A Robin wall in a linear-plus-quadratic potential

A particle on x > 0, with ψ′(0) = −ψ(0), has H = −d²/dx² + V with V = 9x² − x/2 (ħ²/2m = 1). Enclose its lowest energy E₀.

Bounds are rounded outwards (lower ones down, upper ones up). Gaps and percentages come from the rounded numbers as printed.

The energy is ∫(ψ′² + Vψ²) − ψ(0)². Completing the square with any W gives ∫((ψ′ + Wψ)² + Uψ²), with U = V + W′ − W², plus a boundary term. The boundary term is (W(0) − 1)ψ(0)², so W(0) = 1 gives E₀ ≥ inf U.

For W = 1, U = 9x² − x/2 − 1, and
  U + 81/80 = 9x² − x/2 + 1/80 = 5(x − 1/20)² + 4x² ≥ 0
so E₀ ≥ −81/80 > −1.02.

With W = 1 + ax, inf U is largest near a = 1.71. For W = 1 + 3x/2, U = 9x² − x/2 + 3/2 − (9x²/4 + 3x + 1), and
  U − 5/108 = 27x²/4 − 7x/2 + 49/108 = (27/4)(x − 7/27)² ≥ 0
so E₀ ≥ 5/108 > 0.04.

Upper bound. In this form of the energy a trial state needs no condition at 0. Take ψ = (1 + 2x)φ with φ = e^(−3x), so that ψ′/φ = −6x − 1. Averaging over the normalized φ², ⟨xⁿ⁺¹⟩/⟨xⁿ⟩ = (n + 1)/6, so ⟨x⟩ = 1/6, ⟨x²⟩ = 1/18, ⟨x³⟩ = 1/36 and ⟨x⁴⟩ = 1/54. Then
  norm = ⟨4x² + 4x + 1⟩ = 2/9 + 2/3 + 1 = 17/9
  kinetic = ⟨36x² + 12x + 1⟩ = 2 + 2 + 1 = 5
  potential = ⟨36x⁴ + 34x³ + 7x² − x/2⟩ = 2/3 + 17/18 + 7/18 − 1/12 = 23/12
Also ψ(0)²/∫φ² = 6, so E₀ ≤ (5 + 23/12 − 6)/(17/9) = 33/68 < 0.49.

So 0.04 ≤ E₀ ≤ 0.49, a gap of 32% of the height above the sum of min V and the bare contact level (1.41). Numerically (uncertified) E₀ ≈ 0.407. On the same scale the lower bounds −1.02 and 0.04 miss it by 101% and 26%, and the upper by 5.9%.